Ground-state conditions on ⟨Z⟩ for the mixed-field Ising antiferromagnet on a 1/3-depleted face-centred cubic lattice, J = (1, 0.5, 0.6), g = 4, h = 3.5

Spins 1/2 with Pauli matrices X, Y, Z sit on an infinite face-centred cubic lattice with 1/3 of its sites removed. Its 3D cell has two sites (A1, A2), and A2(1,0,0) is A2 shifted by (1,0,0) cells. Each cell's seven bonds form three symmetry classes:
class 1, J₁ = 1: A1–A2, A1–A2(1,0,0), A1–A2(0,1,0), A1–A2(1,1,0) (making sheets)
class 2, J₂ = 0.5: A1–A1(1,0,0), A2–A2(1,0,0) (making chains)
class 3, J₃ = 0.6: A1–A2(0,0,−1) (making dimers)
H = Σ J ZᵢZⱼ − h Σ Xᵢ − g Σ Zᵢ counts each bond once, with g = 4 and h = 3.5. Bound m, the mean of ⟨Z⟩ over the sites, from both sides, for every periodic state that has the least energy per site, e.

Bounds and ranges are rounded outwards (lower ends down, upper ends up). Widths and percentages come from the printed numbers.

Let z₁, z₂, z₃ be the means of ⟨ZZ⟩ over each class, x that of ⟨X⟩ over the sites and m that of ⟨Z⟩ over the sites. Then e = 2z₁ + 0.5 z₂ + 0.3 z₃ − 3.5 x − 4m. A ground state is stationary, ⟨[H, O]⟩ = 0 for any local O. It is also stable, ⟨P†[H, P]⟩ ≥ 0, as no local operator P can lower its energy (Bratteli–Kishimoto–Robinson). Both conditions are linear in the state, so they survive averaging over symmetries.

Call A1 site 0 and its neighbours A2, A2(1,0,0), A2(0,1,0), A2(1,1,0), A1(1,0,0), A1(−1,0,0), A2(0,0,−1) sites 1 to 7. Then
  [H, Z₀]/2i = 3.5 Y₀
  [H, Y₀]/2i = 4X₀ − 3.5 Z₀ − X₀Z₁ − X₀Z₂ − X₀Z₃ − X₀Z₄ − 0.5 X₀Z₅ − 0.5 X₀Z₆ − 0.6 X₀Z₇
For P = aZ₀ + ibY₀, stability reads a²(3.5 x) + 2ab(3.5) + b²(4m + 3.5 x − 4z₁ − z₂ − 0.6 z₃) ≥ 0 for all real a and b. In particular a = ±b gives 7x + 4m − 4z₁ − z₂ − 0.6 z₃ + 7 ≥ 0 and 7x + 4m − 4z₁ − z₂ − 0.6 z₃ − 7 ≥ 0.
Stationarity of Y₀Z₁, with equivalent strings merged, is
  −x + 4⟨X₀Z₁⟩ + 3.5 ⟨Y₀Y₁⟩ − 3.5 z₁ − ⟨X₀Z₁Z₂⟩ − ⟨X₀Z₁Z₃⟩ − ⟨X₀Z₁Z₄⟩ − 0.5 ⟨X₀Z₁Z₅⟩ − 0.5 ⟨X₀Z₁Z₆⟩ − 0.6 ⟨X₀Z₁Z₇⟩ = 0.

Any state bounds e from above. These repeat a unit along the given cell vectors, perhaps with commuting or disjoint gates on top, so that interval arithmetic can evaluate them on the infinite lattice.
optimized unit | repeated by | e ≤
two unentangled spins | (1,0,0) (0,1,0) (0,0,1) | −4.3624
two spins with 7 commuting gates exp(−iθSᶻSᶻ), one a bond, in local axes | (1,0,0) (0,1,0) (0,0,1) | −4.4525
one 16-site cluster | (2,1,1) (1,−2,−1) (0,1,−1) | −4.4274
one 16-site cluster joined by three 4-site gates | (2,1,1) (1,−2,−1) (0,1,−1) | −4.4490

The matrix ⟨P†Q⟩ over any list of operators is positive semidefinite in every state. A ground state averaged over symmetries keeps its energy, so entries can be equated under translations and 8 point operations, and many vanish or coincide by spin symmetries and time reversal. Optimizing over the remaining entries, or moments, is a semidefinite program, whose dual certificate is verified in interval arithmetic. The list is centred on A1, with 1 included, and reach is the sum of an operator's sites' distances from the centre, in bonds. This positivity uses X, Y, Z to reach 2 (90); H's own bond strings to reach 2 (13); other Pauli strings on bonds to reach 1 (56). Stability uses X, Y, Z to reach 1 (24); bond strings to reach 1 (63). The equations come from those short products O of two listed operators whose commutator needs no new moment. Each row minimizes and maximizes m, and also e where no trial energy is assumed.
row | constraints | moments | equations | m | width, of the possible 2 | e | seconds for m
1 | positivity, and e at most the unentangled state's | 724 | 0 | 0.258 to 0.535 | 14% | ≥ −4.4617 | 1
2 | positivity, and e at most the best trial state's | 724 | 0 | 0.355 to 0.440 | 4.3% | ≥ −4.4617 | 1
3 | positivity and stationarity, with no trial state | 724 | 23 | −0.935 to 0.462 | 70% | −4.4617 to 7.4302 | 0.8
4 | row 3, and stability for P on one site | 724 | 23 | 0.379 to 0.406 | 1.4% | −4.4617 to −4.3586 | 1
5 | row 3, and stability for sums of one-site operators | 724 | 23 | 0.394 to 0.402 | 0.40% | −4.4617 to −4.4424 | 1
6 | row 5, with bond strings in those sums | 1294 | 92 | 0.396 to 0.401 | 0.25% | −4.4616 to −4.4543 | 5
7 | row 6 without stationarity | 1294 | 0 | 0.392 to 0.402 | 0.50% | −4.4617 to −4.4521 | 4
8 | row 6, and e at most the best trial state's | 1294 | 92 | 0.396 to 0.401 | 0.25% | ≥ −4.4616 | 4
9 | row 8 with longer lists | 3424 | 128 | 0.397 to 0.400 | 0.15% | ≥ −4.4598 | 64

Row 9 takes X, Y, Z to reach 3 (231); H's own bond strings to reach 4 (63); other Pauli strings on bonds to reach 2 (104) for positivity. The trial energy alone (row 2) leaves a window of 0.085, stability and stationarity alone (row 6) leave 0.005, and together (row 8) they leave 0.005. With no wavefunction at all, the conditions prove e ≤ −4.4543, which beats every trial state here.

The rows' certificates aren't printed. Row 9 gives the best lower bound on e, and row 6 the best upper one. So −4.4598 ≤ e ≤ −4.4543, which is 0.0919 to 0.0974 below the unentangled state's −4.3624. Diagonalizing 16 sites with periods (2,1,0) (2,−1,0) (1,1,2) gives an uncertified −4.4539, which the upper bound rules out for the infinite lattice.
The result is 0.397 ≤ m ≤ 0.400, from row 9. The unentangled state has 0.423, which is ruled out, and the best trial state has 0.401, which is ruled out. Row 8 also bounds other symmetry-averaged means:
mean | proved range
z₁ | 0.068 to 0.085
z₂ | 0.126 to 0.146
z₃ | 0.086 to 0.117
ZZ on A1–A1(0,1,0) (2 steps apart) | 0.162 to 0.209
ZZ on A1–A2(1,0,−1) (2 steps apart) | 0.138 to 0.187
ZZ on A1–A2(0,1,−1) (3 steps apart) | 0.091 to 0.208

At other fields, row 6 needs no trial state to give:
h | m | e | width of e's range, relative to its lower end
0.5 | 0.272 to 0.571 | −2.3174 to −1.9091 | 18%
1.5 | 0.391 to 0.489 | −2.7972 to −2.7162 | 2.9%
2.5 | 0.423 to 0.441 | −3.5915 to −3.5716 | 0.55%
4.5 | 0.365 to 0.367 | −5.3630 to −5.3594 | 0.067%
5.5 | 0.336 to 0.338 | −6.2839 to −6.2817 | 0.035%
7.5 | 0.290 to 0.291 | −8.1633 to −8.1624 | 0.011%